Extinction rate of a population with one-way infection, drift and pair reproduction

Each site of an infinite chain is empty (0) or holds a particle (1). Strings of adjacent sites change as follows:
1 → 0 at rate 1
10 → 11 at rate 0.25
01 → 10 at rate 1.5
110 → 111 and 011 → 111 at rate 1 each
Bound the gap α above the empty state: the supremum of the rates at which the mean particle number decays exponentially from every finite start.

Bounds are rounded outwards (lower ones down, upper ones up). The percentage width comes from the printed bounds.

Let [w] count the occurrences of a pattern w, with * for any site, and let a prime denote the expected rate of change. Empty sites can be eliminated, as in [10] = [1] − [11]. Then
[1]′ = −0.75[1] + 1.75[11] − 2[111]
[11]′ = 0.25[1] − 1.75[11] + 1.75[1*1] − 2.25[111] + [1*11] + [11*1] − 2[1111]
[111]′ = 2.25[11] + 0.25[1*1] − 7[111] + 1.25[1*11] + 2.5[11*1] − 2.25[1111] + 2[11*11] − 2[11111]

Lower bounds. These equations need not close. It is enough to find a combination F, at least a multiple of the particle number, with F′ ≤ −γF in every finite configuration; then α ≥ γ.
- F = [1] has F′ = −0.75[1] + 1.75[11] − 2[111]. On the configurations 1, 11, 101, 111, 1001, 1011, 1101, 1111, −F′/F is 0.75, −0.13, 0.75, 0.25, 0.75, 0.17, 0.17, 0.44. In general −F′ + 0.13F = 0.005[1] + 0.875[010] + 1.125[111] ≥ 0, which does not show decay.
- F = 50[1] + 13[11] − 14[111] = 49[1] + [01] + 14[011] has F′ = −34.25[1] + 33.25[11] + 19.25[1*1] − 31.25[111] − 4.5[1*11] − 22[11*1] + 5.5[1111] − 28[11*11] + 28[11111]. On the configurations 1, 11, 101, 111, 1001, 1011, 1101, 1111, −F′/F is 0.69, 0.31, 0.49, 0.30, 0.69, 0.34, 0.44, 0.39. In general −F′ − 0.29F = 0.385[1] + 0.115[01] + 4.5[0010] + 14.75[0100] + 1.595[0110] + 7.25[1101] + 19.405[1111] + 28[11011] ≥ 0, so α ≥ 0.29.

Upper bounds. Ending the process once its particles span more than 3 sites only speeds the decay. The shapes 1, 11, 101, 111 then have the generator G = [[−1.25,0.25,0,0], [2,−5.75,1.5,2.25], [2,1.5,−5.5,0.25], [0,2,1,−6.75]]. The vector f = (46, 40, 35, 20) has −Gf = (47.5, 40.5, 35.5, 20) ≤ 1.04f, so α ≤ 1.04. Widths 2, 4, 6, 9, 12 with f optimized give 1.15, 0.931, 0.765, 0.610, 0.540 (the last in 4 s).

An F with F′ ≥ −γF likewise gives α ≤ γ. Linear programs over the patterns up to each length, verified in integers, give:
length | α ≥ | α ≤ | seconds
1 | fails (≈ −0.13) | 1.00 | 0.2
2 | fails (≈ −0.13) | 0.912 | 0.2
3 | 0.301 | 0.676 | 0.2
4 | 0.405 | 0.588 | 0.2
5 | 0.447 | 0.539 | 0.4
6 | 0.468 | 0.515 | 0.7
8 | 0.485 | 0.499 | 11

So 0.485 ≤ α ≤ 0.499, a width of 2.8% of the upper bound. Of the lengths tried, 3 is the first to prove exponential extinction.